A correlation in the three-state Potts antiferromagnet in a field on the trellis lattice

The infinite trellis lattice has sites A and B in each cell (x,y). The bonds are A–A(1,0), A–B, A–B(−1,0), A–B(0,−1), B–B(1,0) and their translates, where a bare letter means cell 0. Each site has a colour a, b or c. δᵢⱼ is 1 for equal colours, uᵢ is 1 for colour a, and both are otherwise 0. The Boltzmann weight has a factor (2/3)^δᵢⱼ for each bond and (1/2)^uᵢ for each site. Bound ⟨δᵢⱼ⟩ on sites A and A(1,0), averaged over the lattice's symmetries, in any periodic Gibbs state.

Bounds are rounded outwards (lower ones down, upper ones up), and the gaps between them come from the printed numbers.

Averaging over lattice symmetries and exchanging b and c keeps a state Gibbs. In a Gibbs state any finite set of free sites has Boltzmann probabilities given its boundary (the Dobrushin–Lanford–Ruelle equations), but the boundary's distribution is unknown. So any quantity's average lies between its least and greatest conditional mean, and terms that average to zero by symmetry may be added to it first. The tables give these conditional means, with one boundary state for each distinct row of means, and in each ⟨X⟩ is the wanted average.

Let site 0 = A be free, with the boundary 1 = A(1,0), 2 = A(−1,0), 3 = B, 4 = B(−1,0), 5 = B(0,−1). Take X = (δ₀₁ + δ₀₂)/2, Y = u₀ and V = (u₁ + u₂ + u₃ + u₄ + u₅)/5. By symmetry ⟨Y⟩ = ⟨V⟩.
boundary | odds a:b:c | X | Y | V | X − (1/21)(Y − V) | X + (1/10)(Y − V)
aaaaa | 16:243:243 | 8/251 | 8/251 | 1 | 0.078 | −0.065
aaaab | 8:54:81 | 8/143 | 8/143 | 4/5 | 0.091 | −0.018
aaabb | 4:12:27 | 4/43 | 4/43 | 3/5 | 0.117 | 0.042
aaabc | 2:9:9 | 1/10 | 1/10 | 3/5 | 0.124 | 0.050
aabbb | 6:8:27 | 6/41 | 6/41 | 2/5 | 0.158 | 0.121
aabbc | 1:2:3 | 1/6 | 1/6 | 2/5 | 0.178 | 0.143
abaaa | 8:54:81 | 31/143 | 8/143 | 4/5 | 0.252 | 0.142
abaab | 4:12:27 | 8/43 | 4/43 | 3/5 | 0.210 | 0.135
abaac | 2:9:9 | 11/40 | 1/10 | 3/5 | 0.299 | 0.225
ababb | 6:8:27 | 7/41 | 6/41 | 2/5 | 0.183 | 0.145
ababc | 1:2:3 | 1/4 | 1/6 | 2/5 | 0.261 | 0.227
abacc | 1:3:2 | 1/3 | 1/6 | 2/5 | 0.344 | 0.310
abbbb | 27:16:81 | 43/248 | 27/124 | 1/5 | 0.173 | 0.175
abbbc | 9:8:18 | 17/70 | 9/35 | 1/5 | 0.240 | 0.249
abbcc | 3:4:4 | 7/22 | 3/11 | 1/5 | 0.315 | 0.325
abccc | 9:18:8 | 27/70 | 9/35 | 1/5 | 0.383 | 0.391
bbaaa | 4:12:27 | 12/43 | 4/43 | 3/5 | 0.303 | 0.228
bbaab | 6:8:27 | 8/41 | 6/41 | 2/5 | 0.207 | 0.170
bbabb | 27:16:81 | 4/31 | 27/124 | 1/5 | 0.128 | 0.131
bbabc | 9:8:18 | 8/35 | 9/35 | 1/5 | 0.226 | 0.234
bbacc | 3:4:4 | 4/11 | 3/11 | 1/5 | 0.360 | 0.371
bbbbb | 243:64:486 | 64/793 | 243/793 | 0 | 367/5551 | 0.111
bbbbc | 81:32:108 | 32/221 | 81/221 | 0 | 0.127 | 0.181
bbbcc | 27:16:24 | 16/67 | 27/67 | 0 | 0.220 | 0.279
bbccc | 27:24:16 | 24/67 | 27/67 | 0 | 0.339 | 0.399
bcaaa | 2:9:9 | 9/20 | 1/10 | 3/5 | 0.474 | 2/5
bcaab | 1:2:3 | 5/12 | 1/6 | 2/5 | 0.428 | 0.393
bcabb | 9:8:18 | 13/35 | 9/35 | 1/5 | 0.369 | 0.377
bcbbb | 81:32:108 | 70/221 | 81/221 | 0 | 0.299 | 0.353
bcbbc | 27:16:24 | 20/67 | 27/67 | 0 | 0.279 | 0.339
X − (1/21)(Y − V) is least at bbbbb, so ⟨X⟩ ≥ 367/5551. X + (1/10)(Y − V) is greatest at bcaaa, so ⟨X⟩ ≤ 2/5.

Using every such identity gives a linear program for the boundary states' probabilities. Each row below adds one set of free sites, which replaces any that it contains. Gaps are relative to |⟨δᵢⱼ⟩ − 1/3|, the distance from random states, which is 0.0633 at the last row's midpoint.
region added | unknowns | ⟨δᵢⱼ⟩ ≥ | ⟨δᵢⱼ⟩ ≤ | gap | time
each single site | 70 | 0.147 | 0.365 | 344% | 0.01 s
B(−1,0), A | 196 | 0.147 | 0.339 | 303% | 0.03 s
A, A(1,0) | 770 | 0.249 | 0.292 | 68% | 0.7 s
B(0,−1), A | 1,651 | 0.249 | 0.291 | 66% | 6 s
A, B, A(1,0) | 1,455 | 0.250 | 0.290 | 63% | 4 s

In row 2, the range is [0.054, 0.473] from one region and its own symmetries alone, [0.112, 0.412] with identities between single sites and [0.147, 0.341] with those between pairs. The largest shifts, in total variation, that each neighbour alone can cause in a site's distribution sum to as much as 5×27/143 ≈ 0.944, so Dobrushin's criterion proves the Gibbs state unique. With the weight (2/3)^(δᵢⱼ) changed to w^(δᵢⱼ), row 2 gives [0.029, 0.344] at w = 1/3, [0.074, 0.337] at w = 1/2, [0.224, 0.345] at w = 4/5 and [0.273, 0.350] at w = 7/8.